¹³⁶Xe in the g7/2–d5/2–d3/2–h11/2–s1/2 shell model with pairing and quadrupole forces, spin 6

¹³⁶Xe is modelled as four protons outside an inert ¹³²Sn core, in the finite basis of the orbits 0g7/2, 1d5/2, 1d3/2, 0h11/2 and 2s1/2 at ε = 0, 1, 2.4, 2.8 and 3 MeV. They interact only through pairing of time-reversed states, with G = 0.15 MeV (so that a J = 0 pair in one orbit gains (j + ½)G), and the force −0.015 MeV·(r₁r₂/b²)² P₂(cos θ₁₂) between distinct nucleons, for oscillator orbitals of length b. Bound E, the lowest of the 336 levels with spin I = 6 and either parity.

Bounds are rounded outwards (lower ones down, upper ones up). Gaps come from the printed numbers, and each set of other percentages is rounded to sum to 100%, counting any unlisted rest.

Some diagonal elements of the interaction V, in MeV:
g7/2–g7/2, J = 0, 2, 4, 6: −0.71, −0.05, 0.04, 0.04
g7/2–d5/2, J = 1…6: −0.09, −0.05, 0.02, 0.05, 0.05, −0.04
g7/2–d3/2, J = 2…5: −0.07, 0.03, 0.03, 0.04
d5/2–d5/2, J = 0, 2, 4: −0.55, −0.01, 0.05
d5/2–d3/2, J = 1…4: −0.06, −0.01, 0.07, −0.01
d3/2–d3/2, J = 0, 2: −0.39, 0.05
Between J = 0 pairs in g7/2, d5/2, d3/2, h11/2, s1/2, V ≈ [−0.71, −0.53, −0.52, −0.73, −0.30; −0.53, −0.55, −0.40, −0.64, −0.41; −0.52, −0.40, −0.39, −0.52, −0.33; −0.73, −0.64, −0.52, −1.06, −0.37; −0.30, −0.41, −0.33, −0.37, −0.15].

Average over all determinants of (g7/2)⁴. Pair counts times means of the unrounded V are 6·(−0.006) for g7/2–g7/2. With Σε = 0, this centroid, taken without regard to spin, is −0.04.

H is the sum over 6 pairs of V + (ε₁ + ε₂)/3, whose lowest eigenvalues are at least −1.727 (J = 0⁺), −0.058 (J = 2⁺), 0.024 (J = 4⁺) and 0.033 (J = 6⁺). So E ≥ 6·(−1.727) ≥ −10.37. By Yang's bound one pair state holds at most 4·30/(2·32) = 15/8 pairs, so filling the multiplets gives E ≥ (15/8)·(−1.727) + (33/8)·(−0.058) ≥ −3.48.

Minimizing ⟨H⟩ over two-body density matrices that obey necessary conditions gives a lower bound. Coupled to good angular momentum, the matrix has 160 entries, with ⟨I²⟩ = 42 (which fixes the spin only on average). D, Q and G require ⟨O†O⟩ ≥ 0 for O = aa, a†a† and a†a, and T1 and T2 require ⟨O†O + OO†⟩ ≥ 0 for a†a†a† and a†a†a, in blocks labelled by the rank and parity of O. Where a row's optimum clearly violates a block not yet imposed, one is named.
conditions | blocks, largest size | E ≥ | gap | violated eigenvalue | time
D | 17, 9 | −4.82 | 166% | G(1⁺): −0.32 | 60 ms
DQ | 34, 9 | −4.82 | 166% | G(1⁺): −0.32 | 0.1 s
DG | 37, 14 | −1.21 | 28% | T2(3/2⁺): −0.16 | 0.2 s
DQG | 54, 14 | −1.21 | 28% | T2(3/2⁺): −0.16 | 0.2 s
+T1 | 81, 37 | −1.20 | 28% | T2(3/2⁺): −0.15 | 1 s
+T2 | 112, 118 | −0.79 | 12% | – | 14 s
From above, diagonalization in the better parity sector (670 states, 40 ms) gives −0.47. So −0.79 ≤ E ≤ −0.47 MeV, with the lower bound from the +T2 row, whose own certificate isn't printed. Gaps to that upper bound are shares of 2.62 MeV, the depth of V's lowest eigenvalue.

In the trial state, the DQG certificate's squares make up its gap of 0.74 MeV (G 89%, D 11%). Of its 20 G blocks, these matter most. Listed, from unrounded values, are the lowest eigenvalue at the DQ optimum, the MeV lost if the block is dropped, its squares' value in the trial state, and the main transitions in its leading square.
block | eigenvalue | loss | value | transitions
(3⁺) | −0.25 | 0.56 | 0.24 | 77% h11/2→h11/2, 11% d3/2→d3/2, 8% g7/2→g7/2
(1⁺) | −0.32 | 0.065 | 0.06 | 94% s1/2→s1/2, 5% d3/2→d3/2
(5⁺) | −0.23 | 0.045 | 0.22 | 52% g7/2→g7/2, 24% d3/2→g7/2, 23% h11/2→h11/2
(2⁻) | −0.20 | 0.030 | 0.03 | 99% h11/2→g7/2
(3⁻) | −0.12 | 0.023 | 0.03 | 98% h11/2→g7/2
(2⁺) | −0.23 | 0.022 | 0.04 | 33% d5/2→g7/2, 26% d3/2→g7/2, 20% s1/2→d3/2
(4⁻) | −0.07 | 0.011 | 0.02 | 95% h11/2→g7/2

The orbits' occupations (uncertified), and the number of pairs in the fullest J = 0 state:
optimum | g7/2 | d5/2 | d3/2 | h11/2 | s1/2 | pairs
DQ | 1.97 | 0.68 | 0.29 | 0.94 | 0.13 | 3.94
DQG | 3.37 | 0.39 | 0.07 | 0.15 | 0.02 | 1.28
+T1 | 3.32 | 0.42 | 0.07 | 0.17 | 0.02 | 1.31
+T2 | 3.13 | 0.47 | 0.06 | 0.32 | 0.02 | 1.37
diagonalization | 3.78 | 0.14 | 0.03 | 0.04 | 0.01 | 0.55

The lowest level of each of these spins, with the same H, has these two lower bounds and upper bound:
I | DQG | +T2 | E ≤
0 | −1.72 | −1.69 | −1.67
2 | −1.66 | −1.58 | −0.57
4 | −1.50 | −1.28 | −0.47
6 | −1.21 | −0.79 | −0.47
8 | −0.67 | −0.08 | 0.18
10 | 0.28 | 0.86 | 1.09
Above the I = 0 level, I = 2 lies at 0.09 to 1.12, I = 4 lies at 0.39 to 1.22 and I = 6 lies at 0.88 to 1.22 MeV, and I = 8 and 10 lie above it too. A mixture of the I = 0 and 10 trial states has the same ⟨I²⟩ as I = 6 and an energy of at most −0.61, so no further positivity condition could lift that spin's bound above that energy.